Choosing N-representability conditions beyond P, Q and G: two C–C σ bonds and one C–H σ bond of bicyclo[1.1.1]pentane with its C2–C5 bond stretched to 1.90 Å

Bicyclo[1.1.1]pentane (C₅H₈, SMILES C1C2CC1C2, with its heavy atoms numbered from the left), with its C2–C5 bond stretched from 1.54 to 1.90 Å. Bond lengths in Å: C2–C3 1.53; C5–H12 1.08. We keep 6 electrons in 6 localized RHF/6-31G orbitals, and freeze the other 32. Filled in the mean field: 1 = σ(C2–C3), 2 = σ(C5–H12), 3 = σ(C2–C5). Empty: 4 = σ*(C2–C5), 5 = σ*(C2–C3), 6 = σ*(C5–H12).

H = Σ h_pq E_pq + ½ Σ (pq|rs)(E_pq E_rs − δ_qr E_ps), where E_pq = a_p†a_q + b_p†b_q, and a and b annihilate up and down electrons. Our bounds are for this finite model, defined by these rounded integrals, with h_pq = h_qp, (pq|rs) = (qp|rs) = (rs|pq) and all others zero. Repulsion integrals under 10 were replaced by their mean field. All energies are in millihartree.
h11 = −2497, h22 = −2494, h33 = −2418, h44 = −2053, h55 = −1614, h66 = −1591, h12 = 18, h13 = −131, h14 = −73, h15 = −151, h16 = −13, h23 = −87, h24 = 78, h26 = −191, h34 = 29, h35 = −50, h36 = −38, h45 = −20, h46 = 8, h56 = −4
(11|11) = 673, (11|22) = 204, (11|33) = 369, (11|44) = 390, (11|55) = 614, (11|66) = 209, (22|22) = 694, (22|33) = 367, (22|44) = 380, (22|55) = 203, (22|66) = 643, (33|33) = 526, (33|44) = 509, (33|55) = 367, (33|66) = 366, (44|44) = 533, (44|55) = 392, (44|66) = 382, (55|55) = 609, (55|66) = 207, (66|66) = 646
(13|13) = 16, (14|14) = 18, (15|15) = 153, (23|23) = 18, (24|24) = 23, (26|26) = 158, (34|34) = 154, (35|35) = 13, (36|36) = 14, (45|45) = 19, (46|46) = 19
(11|13) = 14, (11|16) = 13, (11|24) = −13, (11|26) = 29, (11|34) = 101, (11|35) = 19, (11|45) = 11, (22|14) = 13, (22|15) = 15, (22|34) = −117, (22|36) = 19, (33|13) = 26, (33|14) = 23, (33|15) = 67, (33|23) = 23, (33|24) = −27, (33|26) = 73, (33|35) = 12, (33|45) = 15, (44|13) = 19, (44|14) = 19, (44|15) = 84, (44|23) = 16, (44|24) = −20, (44|26) = 84, (44|45) = 10, (55|13) = 10, (55|16) = 12, (55|24) = −13, (55|26) = 27, (55|34) = 105, (55|35) = 15, (66|14) = 13, (66|15) = 12, (66|34) = −118, (66|36) = 14
(13|14) = 16, (13|35) = 12, (13|45) = 15, (14|35) = 13, (14|45) = 17, (15|34) = 51, (23|24) = −19, (23|36) = 12, (23|46) = −14, (24|36) = −13, (24|46) = 17, (26|34) = −42, (35|45) = 15, (36|46) = −15

How cheaply can we bound the energy E of the lowest singlet to within 0.2? The variational 2-RDM (two-electron reduced density matrix) lower bound, or bootstrap, is a semidefinite program. Its unknowns are the one- and two-body moments (expectation values), and it minimizes ⟨H⟩ under conditions that the true state meets. The moments that it finds, the minimizer, need not be those of any state. They can be taken real, and averaged over spin rotations. We start with the sum rules ⟨N⟩ = 6, ⟨E_pq N⟩ = 6⟨E_pq⟩ and ⟨S²⟩ = 0, and with ⟨O†O⟩ ≥ 0 for every O that removes two electrons (the P condition), adds two (Q) or moves one (G). At each step we try further conditions, going on to larger ones, up to a limit, if none gains much. We shortlist them by their results, and from that list keep the cheapest that meets the target, or else the cheapest that gains at least nine tenths as much as the best.

For orbital 1, say, α1 = a1†a1, β1 = b1†b1, α1′ = 1 − α1, n1 = E11, m1 = 2 − n1, S1 is its spin, and z1, s1 and d1 project on zero, single and double occupation. A configuration lists the number of electrons in each orbital. The upper bound comes from a trial state, here the lowest singlet eigenvector, at −9294.732. Its main configurations, with their weights rounded down, are 222000 95.1%, 220200 2.7%, 022020 0.73%, 202002 0.72%, 121110 0.26%, 211101 0.17%. Numbers are computed in floating point unless they are called proved. Proved bounds are rounded outwards. Unproved energies and gains can be off by 1 in their last digit, as we round them so that they add up. Working uses the printed numbers, an expectation value given without working uses the unrounded moments, and a 0 may be a small number rounded.

Step 1. P, Q and G give −9297.960, which leaves a gap of 3.228. We show a few of the moments, rounded, in units of 10⁻⁴. We mostly pick ones that differ a lot from the trial state's, or that a test below depends on.
moment | meaning | trial state | minimizer
d5 | σ*(C2–C3) doubly occupied | 78 | 92
z1 | σ(C2–C3) empty | 78 | 91
m1m2 | holes in σ(C2–C3) times holes in σ(C5–H12) | 3 | 113
m2n5 | holes in σ(C5–H12) times electrons in σ*(C2–C3) | 3 | 106
S1·S4 | spin correlation of σ(C2–C3) and σ*(C2–C5) | 6 | 13
S1·S5 | spin correlation of σ(C2–C3) and σ*(C2–C3) | −12 | −11
E43² | a pair from σ(C2–C5) to σ*(C2–C5) | −3307 | −3410
Against the trial state, the minimizer changes the terms of H that move no electrons by +4.11. Among the others, it saves most on moving a pair from σ(C2–C5) to σ*(C2–C5) (−1.59), then a pair from σ(C5–H12) to σ*(C5–H12) (−1.38), then a pair from σ(C2–C3) to σ*(C2–C3) (−1.32).
With K = n4 + n5 + n6 electrons excited, ⟨K(K − 1)⟩/⟨K⟩ would be 1 for double excitations alone. It is 1.05 in the trial state and 1.54 in the minimizer, whose excitations come in larger bunches.

Erdahl's T1 condition is ⟨O†O + OO†⟩ ≥ 0 for any sum O of products of three annihilators. The three-body terms cancel. T2 is like T1, but for products of a creator followed by two annihilators. The negative eigenvalues of the whole T1 matrix, over spin orbitals, add up to −619 in those units, with most weight on products of the orbitals 145 (10%), 134 (9%), 246 (9%) and 135 (8%). Those of T2 add up to −3498, led by 4†34 (5%), 3†34 (4%), 5†15 (3%) and 6†26 (3%).

To find the numbered tests, we scan thousands of simple inequalities at the minimizer, and pick a few that it breaks, favouring short ones with a large estimated gain. For contrast, we sometimes add one that it meets.

(1) The spin of σ*(C2–C3) can't pair fully with σ(C2–C3) and σ*(C2–C5) at once. They have spin j ≤ 1, and its product with a spin ½ is at least −(j + 1)/2. So S5·(S1 + S4) ≥ −s5.
⟨s5 + S1·S5 + S4·S5⟩ = 17 + (−11) + (−13) = −7, which is impossible. The trial state gives 0.4.

(2) Let T = S2 + S3 + S4, the spin of σ(C5–H12), σ(C2–C5) and σ*(C2–C5), and X = s3 − s2 − s4. If just 3 is singly occupied, X = 1 and a spin is left over, so T² ≥ ¾. Otherwise X ≤ 0. So T² ≥ ¾X.
⟨T² − ¾X⟩ = ⟨(3/2) s2 + (3/2) s4 + 2 S2·S3 + 2 S2·S4 + 2 S3·S4⟩ = (3/2)(9) + (3/2)(21) + 2(−11) + 2(8) + 2(−15) = 9, so it holds. The trial state gives 46.

(3) The spin of σ*(C2–C5) can couple to σ(C2–C3) only while that holds one electron, and S1·S4 is −¾ in a singlet and ¼ in a triplet. So S1·S4 ≤ ¼ s1.
⟨¼ s1 − S1·S4⟩ = ¼(23) − 13 = −7.25, which is impossible. The trial state gives 1.6.

Braces limit O to some orbitals. Three sets in braces give the orbitals for each of O's three factors. Doublet or quartet limits O to that spin. We can ask that a few orbitals have a positive reduced density matrix, with only the electron numbers and spins that the other orbitals can complete. Its higher moments are new unknowns, shared with any other condition on those orbitals.
A condition's cost is its number of Lagrange multipliers: one for an equation or inequality, and r(r + 1)/2 for each spin block with r rows, which makes 2034 for P, Q and G. Its least eigenvalue is that of its matrix at the current minimizer, in the moments' units, with a row for each distinct product of operators. Its gain is the rise in the bound when we add it and solve again. A density matrix has a row for each allowed state. Higher moments are chosen to make the least eigenvalue as large as possible, even where kept conditions share them.
To search for good orbitals for a type of condition, we estimate the gains of many choices, solve with up to three of the most promising, and list the best. Other candidates may just take the orbitals of a numbered test. In all we solve with 16 conditions, and list 9.
condition | cost | least eigenvalue | gain
(2) alone | 1 | – | 0.000
(1) alone | 1 | – | 0.057
(3) for every choice of orbitals | 30 | – | 0.219
(1) for every choice of orbitals | 60 | – | 0.201
density matrix of {2,4,6} | 105 | −0.90 | 0.671
T1 on {2,3,4,6} | 220 | −20 | 1.248
density matrices of {1,3,4}, {1,4,5} and {2,4,6} | 315 | −1.1 | 1.386
T1 on {2,3}{2,4,5}{2,3,4,6} | 423 | −17 | 1.061
quartet T2 on {1,2,3,4,6}†{2,4,6}{3,4,6} | 465 | −20 | 1.247
We keep T1 on {2,3,4,6}, and the gap falls to 1.980.

Step 2.
moment | meaning | trial state | minimizer
d5 | σ*(C2–C3) doubly occupied | 78 | 92
m1m2 | holes in σ(C2–C3) times holes in σ(C5–H12) | 3 | 204
m2n5 | holes in σ(C5–H12) times electrons in σ*(C2–C3) | 3 | 202
m3n5 | holes in σ(C2–C5) times electrons in σ*(C2–C3) | 42 | 100
E51² | a pair from σ(C2–C3) to σ*(C2–C3) | −1747 | −1840
⟨K(K − 1)⟩/⟨K⟩ is 1.59, against 1.05 in the trial state.

The negative eigenvalues of T1 add up to −669, led by 135 (9%), 145 (9%), 134 (7%) and 345 (6%). Those of T2 add up to −3672, led by 5†15 (4%), 1†25 (4%), 1†15 (3%) and 5†16 (3%).

(4) W = S4·S5 − S3·S5 vanishes unless σ*(C2–C3) has an unpaired electron. If only orbital 4 has one too, W ≥ −¾, and if only 3 has, W ≥ −¼. If both have, W is 0 in the quartet and ±½√3 in the doublets. So, rounding down, W ≥ −⅞ s5.
⟨⅞ s5 + S4·S5 − S3·S5⟩ = ⅞(18) + (−16) − 13 = −13.25, which is impossible. The trial state gives 2.2.

(5) This tests the amplitude for moving two electrons from σ(C2–C3) and σ*(C2–C5) to σ(C2–C5) and σ*(C2–C3) with the T1 operators u = a1b3a5, v = a3b3a4 and w = a1b1a4, writing (u,v) for ⟨u†v + vu†⟩.
(u,u) = ⟨α1β3α5 + α1′β3′α5′⟩ = ⟨α5 + α1′β3′ − α1′α5 − β3′α5⟩ = 100 + 32 − 99 − 29 = 4
(v,v) = ⟨α3β3α4 + α3′β3′α4′⟩ = ⟨α4 + α3′β3′ − α3′α4 − β3′α4⟩ = 325 + 300 − 317 − 306 = 2
(w,w) = ⟨α1β1α4 + α1′β1′α4′⟩ = ⟨α4 + α1′β1′ − α1′α4 − β1′α4⟩ = 325 + 92 − 25 − 33 = 359
(u,v) = ⟨a1†a5†a4a3⟩ = −2
(u,w) = ⟨a5†b3†b1a4⟩ = −63
(v,w) = ⟨a3†b3†b1a1⟩ = 36
For O = 4u − 2v + w, (O,O) = 16(4) + 4(2) + 359 − 16(−2) + 8(−63) − 4(36) = −185, which is impossible. The trial state gives 126. Mixing in 185/311 ≈ 59% of the trial state would repair it, so alone it can close at most that much of the gap.

Occupation probabilities are only the diagonal of a density matrix: each pattern of up and down electrons on the orbitals gets a nonnegative probability.
We solve with 16 conditions, and list 10.
condition | cost | least eigenvalue | gain
(5) alone | 1 | – | 0.317
occupation probabilities of {1,3,5} | 36 | −0.14 | 0.006
density matrix of {3,4,5} | 105 | −1.5 | 0.176
density matrix of {1,3,5} | 105 | −1.4 | 0.648
(4) for every choice of orbitals | 120 | – | 0.045
T1 on {1,3,5}{1,3,5}{3,4,5} | 163 | −19 | 1.061
quartet T2 on {1,4,5}†{1,4,5}{3,4,5} | 171 | −16 | 1.062
T1 on {1,3,4,5} | 220 | −21 | 1.157
density matrices of {1,3,5}, {1,4,5} and {3,4,5} | 315 | −1.5 | 0.863
density matrices of {1,3,4}, {1,4,5} and {2,4,6} | 315 | −1.3 | 0.830
We keep T1 on {1,3,5}{1,3,5}{3,4,5}, and the gap falls to 0.919.

Step 3. The unit is now 10⁻⁵.
moment | meaning | trial state | minimizer
m1m2 | holes in σ(C2–C3) times holes in σ(C5–H12) | 34 | 1662
m1n6 | holes in σ(C2–C3) times electrons in σ*(C5–H12) | 33 | 1685
m3n4 | holes in σ(C2–C5) times electrons in σ*(C2–C5) | 11895 | 12097
E31² | a pair from σ(C2–C3) to σ(C2–C5) | 435 | 643
E51E43 | electrons from σ(C2–C3) to σ*(C2–C3) and from σ(C2–C5) to σ*(C2–C5) | −8579 | −9180
⟨K(K − 1)⟩/⟨K⟩ is 1.44, against 1.05 in the trial state.

The negative eigenvalues of T1 add up to −4013, led by 145 (9%), 236 (8%), 135 (8%) and 246 (8%). Those of T2 add up to −21205, led by 6†26 (4%), 5†15 (4%), 1†15 (3%) and 3†15 (3%).

(6) This tests the amplitude for moving a pair from σ(C5–H12) to σ(C2–C5) with the T1 operators u = a3b3a4, v = a1b1a4 and w = a2b2a4.
(u,u) = ⟨α3β3α4 + α3′β3′α4′⟩ = ⟨α4 + α3′β3′ − α3′α4 − β3′α4⟩ = 3203 + 2879 − 3081 − 2968 = 33
(v,v) = ⟨α1β1α4 + α1′β1′α4′⟩ = ⟨α4 + α1′β1′ − α1′α4 − β1′α4⟩ = 3203 + 834 − 156 − 205 = 3676
(w,w) = ⟨α2β2α4 + α2′β2′α4′⟩ = ⟨α4 + α2′β2′ − α2′α4 − β2′α4⟩ = 3203 + 802 − 143 − 175 = 3687
(u,v) = ⟨a3†b3†b1a1⟩ = 321
(u,w) = ⟨a3†b3†b2a2⟩ = 335
(v,w) = ⟨a2†b2†b1a1⟩ = −60
For O = 15u − v − w, (O,O) = 225(33) + 3676 + 3687 − 30(321) − 30(335) + 2(−60) = −5012, which is impossible. The trial state gives 1587.

We solve with 12 conditions, and list 6.
condition | cost | least eigenvalue | gain
T1 on {4}{1,2,3}{1,2,3} | 51 | −46 | 0.113
density matrix of {2,4,6} | 105 | −1.9 | 0.109
T1 on {1,3}{1,6}{2,5} | 126 | −82 | 0.045
quartet T2 on {2,3,4}†{2,4,6}{3,4,6} | 171 | −19 | 0.108
T1 on {1,3,4,5} | 220 | −52 | 0.096
T1 on {1,2,3,4} | 220 | −47 | 0.203
The last addition has cut the gain of T1 on {1,3,4,5} from 1.157 to 0.096. We keep T1 on {1,2,3,4}, and the gap falls to 0.716.

Step 4.
moment | meaning | trial state | minimizer
d5 | σ*(C2–C3) doubly occupied | 781 | 810
d6 | σ*(C5–H12) doubly occupied | 760 | 773
m1n6 | holes in σ(C2–C3) times electrons in σ*(C5–H12) | 33 | 1972
n5n6 | electrons in σ*(C2–C3) times electrons in σ*(C5–H12) | 32 | 2002
E51E43 | electrons from σ(C2–C3) to σ*(C2–C3) and from σ(C2–C5) to σ*(C2–C5) | −8579 | −9220
Against the trial state, the minimizer changes the terms of H that move no electrons by +1.54. Among the others, it saves most on moving two electrons from σ(C2–C3) and σ(C2–C5) to σ*(C2–C5) and σ*(C2–C3) (−0.63), then two electrons from σ(C5–H12) and σ(C2–C5) to σ*(C2–C5) and σ*(C5–H12) (−0.48), then a pair from σ(C2–C3) to σ*(C2–C3) (−0.23).
⟨K(K − 1)⟩/⟨K⟩ is 1.49, against 1.05 in the trial state.

The negative eigenvalues of T1 add up to −3846, led by 135 (9%), 116 (8%), 126 (6%) and 255 (6%). Those of T2 add up to −22199, led by 5†16 (6%), 1†25 (4%), 5†15 (4%) and 6†26 (4%).

(7) W = 8 S4·S5 + 5 S1·S5 vanishes unless σ*(C2–C3) has an unpaired electron. If only orbital 4 has one too, W ≥ −6, and if only 1 has, W ≥ −15/4. If both have, W is 13/4 in the quartet and −27/4 or ¼ in the doublets. So W ≥ −(27/4) s5.
⟨(27/4) s5 + 8 S4·S5 + 5 S1·S5⟩ = (27/4)(292) + 8(−175) + 5(−137) = −114, which is impossible. The trial state gives 41. So alone it can close at most 114/155 ≈ 74% of the gap.

(8) The spin of σ*(C5–H12) can't pair fully with σ(C5–H12) and σ*(C2–C5) at once. They have spin j ≤ 1. So S6·(S2 + S4) ≥ −s6.
⟨s6 + S2·S6 + S4·S6⟩ = 190 + (−75) + (−125) = −10, which is impossible. The trial state gives 5.1.

We solve with 29 conditions, and list 12. From a long list like this one we also drop some at random, but never the best of all.
condition | cost | least eigenvalue | gain
(7) alone | 1 | – | 0.013
T1 on {4}{1,2,3}{1,2,3} | 51 | 0.27 | 0.000
(8) for every choice of orbitals | 60 | – | 0.019
density matrix of {1,4,5} | 105 | −4.4 | 0.068
T1 on {1,3,4,5} | 220 | −56 | 0.086
density matrices of {1,3,5}, {1,4,5} and {2,3,6} | 315 | −4.4 | 0.111
T1 on {1,5}{1,2,4}{1,4,5,6} | 423 | −128 | 0.038
quartet T2 on {1,3,4}†{1,4,5,6}{3,4,5,6} | 465 | −49 | 0.070
density matrix of {1,3,4,5} | 860 | −2.2 | 0.242
T1 on {1,2,3,4,5} | 875 | −128 | 0.186
density matrices of {1,3,4,5} and {2,3,4,6} | 1720 | −2.2 | 0.351
all of T1 | 2695 | −216 | 0.278
We keep the density matrices of {1,3,4,5} and {2,3,4,6}, and the gap falls to 0.365.

Step 5. The unit is now 10⁻⁴.
moment | meaning | trial state | minimizer
m1n5 | holes in σ(C2–C3) times electrons in σ*(C2–C3) | 338 | 342
m2n5 | holes in σ(C5–H12) times electrons in σ*(C2–C3) | 3 | 186
m3n5 | holes in σ(C2–C5) times electrons in σ*(C2–C3) | 42 | 47
n5n6 | electrons in σ*(C2–C3) times electrons in σ*(C5–H12) | 3 | 186
E51E43 | electrons from σ(C2–C3) to σ*(C2–C3) and from σ(C2–C5) to σ*(C2–C5) | −858 | −899
⟨K(K − 1)⟩/⟨K⟩ is 1.43, against 1.05 in the trial state.

The negative eigenvalues of T1 add up to −372, led by 135 (10%), 145 (9%), 236 (9%) and 246 (8%). Those of T2 add up to −1890, led by 5†15 (5%), 6†26 (4%), 5†16 (4%) and 1†25 (4%).

(9) This tests the amplitude for moving an electron from σ(C2–C3) to σ(C5–H12) with the T1 operators u = a1a3a5 and v = a2a3a5.
(u,u) = ⟨α1α3α5 + α1′α3′α5′⟩ = ⟨α5 + α1′α3′ − α1′α5 − α3′α5⟩ = 94 + 5 − 90 − 9 = 0
(v,v) = ⟨α2α3α5 + α2′α3′α5′⟩ = ⟨α5 + α2′α3′ − α2′α5 − α3′α5⟩ = 94 + 4 − 46 − 9 = 43
(u,v) = ⟨−a2†a1α3′ + a2†a1α5⟩ = −2 + (−4) = −6
For O = 10u + v, (O,O) = 100(0) + 43 + 20(−6) = −77, which is impossible. The trial state gives 68.

T2′ extends T2 by letting each of its two squares add its own single annihilators, on any of the same orbitals, to O.
We solve with 8 conditions, and list 7.
condition | cost | least eigenvalue | gain
T1 on {3}{5}{1,2} | 13 | −0.90 | 0.011
T1 on {1,2,3,5} | 220 | −9.8 | 0.017
density matrix of {1,2,5,6} | 860 | −2.3 | 0.099
all of T1 | 2695 | −20 | 0.077
quartet T2 on {1,2,3,4,6}†{1,3,4,5,6}{2,3,4,5,6} | 2850 | −12 | 0.069
T2′ on {1,2,3,4,5,6}†{1,2,5}{1,2,5,6} | 5919 | −69 | 0.041
T2 on {1,2,3,4,6}†{1,2,3,4,5}{1,2,3,5,6} | 17385 | −30 | 0.189
We keep T2 on {1,2,3,4,6}†{1,2,3,4,5}{1,2,3,5,6}, and the gap falls to 0.176.

These five additions cost 19708, and meet the target. Leaving out each addition in turn would lose 0.000, 0.000, 0.000, 0.156 and 0.189. So T1 on {2,3,4,6}, the costliest that the target can spare, could now be dropped, which would save 220 and leave a gap of 0.176. For comparison, P, Q and G would leave 0.438 with all of T1 at a cost of 2695, or 0.050 with all of T2′ at a cost of 30201.

For the conditions that we kept, the Lagrange multipliers write H as a constant plus terms with nonnegative expectation values (a sum-of-squares certificate, too long to print). Rounding them and the trial state, checking in exact arithmetic and rounding the result outwards proves −9294.909 ≤ E ≤ −9294.732.
Evaluating the certificate in the trial state shows where the remaining gap is, rounded so as to add up: 0.007 in P, 0.009 in Q, 0.036 in G, 0.040 in the density matrices of {1,3,4,5} and {2,3,4,6} and 0.084 in T2 on {1,2,3,4,6}†{1,2,3,4,5}{1,2,3,5,6}. The other conditions have under 0.001 each.